Temple and Schur bounds for V₅ as a 5-site fragment of the triangular lattice

Sites 1, 2, 3, 4 are V³⁺ (s = 1); site 5 is V⁴⁺ (s = 1/2). H = Σ J Sᵢ·Sⱼ over 6 bonds (model values, cm⁻¹):
J = 40 on 3–5, 4–5
J = 12 on 3–4
J = 11 on 1–2
J = 10 on 2–3, 2–4
Bound E(S), the lowest energy of total spin S, and find the ground state's spin.

Bounds are rounded outwards (lower ones down, upper ones up), and the squared elements w and the terms of Schur's sum are rounded up. Errors and differences come from the printed numbers.

With S(…) summing spins, H is H₀ = 12 S₃·S₄ + 40 S(3,4)·S₅ + 10 S(1,3,4,5)·S₂ plus V = S₁·S₂ − 10 S₂·S₅. If S(3,4), S(3,4,5) and S(1,3,4,5) have spins a, b and c, H₀ has Kambe's levels ε = −14 a(a+1) + 20 b(b+1) − 5 c(c+1) + 5 S(S+1) − 49. Piece by piece,
  S₁·S₂ ≥ −1×(1 + 1) = −2
  −10 S₂·S₅ ≥ −10×1×(1/2) = −5
So V ≥ −2 − 5 = −7.

By Weyl, a sector's nth level is at least its nth ε − 7; ρ is this bound for n = 2. Its first Kambe state has ⟨H⟩ = η ≥ E, where each bond of V adds J × projection factors × the dot product of the groups it joins. V's squared elements w to other states follow from 6j symbols, and only nonzero ones are listed. Temple gives E ≥ η − Σw/(ρ − η) if η < ρ. The Schur complement gives E ≥ L if L < ρ and Σ w/(ε − 7 − L) ≤ η − L.

S = 3/2, 12 multiplets: (a, b, c) = (2, 3/2, 5/2) at ε = −83, (1, 1/2, 3/2) at −62, (2, 3/2, 3/2) at −58, (1, 1/2, 1/2) at −47, …
  η = −83 + 1×(2/5)×(−7/2) − 10×(−3/25)×(−7/2) = −88.6, and ρ = −69.
  To (2, 3/2, 3/2) at −58: w = (5×1 − 10)²×27/1250 = 0.54
  To (2, 5/2, 5/2) at 17: w = 10²×56/625 = 8.96
  To (2, 5/2, 3/2) at 42: w = 10²×3/1250 = 0.24
  Temple: E ≥ −88.6 − 9.74/19.6 ≥ −89.0970.
  Schur: L = −88.7155 works, as 0.54/23.7155 + 8.96/98.7155 + 0.24/123.7155 ≤ 0.02277 + 0.09077 + 0.00194 = 0.11548 ≤ 0.1155.

S = 1/2, 9 multiplets: (a, b, c) = (1, 1/2, 3/2) at ε = −77, (2, 3/2, 3/2) at −73, (1, 1/2, 1/2) at −62, (2, 3/2, 1/2) at −58, …
  η = −77 + 1×(2/3)×(−5/2) − 10×(−1/9)×(−5/2) = −733/9, between −81.444445 and −81.444444, and ρ = −80.
  To (1, 1/2, 1/2) at −62: w = (3×1 − 10)²×2/81 < 1.2099
  To (1, 3/2, 3/2) at −17: w = 10²×20/81 < 24.692
  To (1, 3/2, 1/2) at −2: w = 10²×1/81 < 1.2346
  Temple: E ≥ −81.444445 − 27.1365/1.444444 ≥ −100.2313, worse than Weyl's −84.
  Schur: L = −81.9805 works, as 1.2099/12.9805 + 24.692/57.9805 + 1.2346/72.9805 ≤ 0.09321 + 0.425868 + 0.016917 = 0.535995 ≤ 0.536055.

Diagonalization certifies −88.69391 ≤ E(3/2) ≤ −88.69390. Errors from that upper end, relative to η − E ≈ −88.6 + 88.6939 = 0.0939, with Schur and Ritz keeping the lowest Kambe states exactly:
  Weyl: ≥ −90 (1391%)
  Temple: ≥ −89.0970 (429%)
  1 to 2 states: ≥ −88.7155 (23%), ≤ −88.6 (100%)
  3 states: ≥ −88.7043 (11%), ≤ −88.6186 (80%)
  5 to 9 states: ≥ −88.7043 (11%), ≤ −88.6187 (80%)
  11 states: ≥ −88.69404 (0.15%), ≤ −88.6923 (1.7%)
Second-order perturbation theory, −88.6 − 0.54/25 − 8.96/100 − 0.24/125 ≈ −88.7131, is too low by 20% of η − E.

For other spins Weyl gives E(5/2) ≥ −65 from (2, 3/2, 5/2), E(7/2) ≥ −30 from (2, 3/2, 5/2), E(9/2) ≥ 80 from (2, 5/2, 7/2). So S = 3/2 is lowest, by between −81.9805 + 88.6939 = 6.7134 and −81.444444 + 88.69391 = 7.249466 cm⁻¹.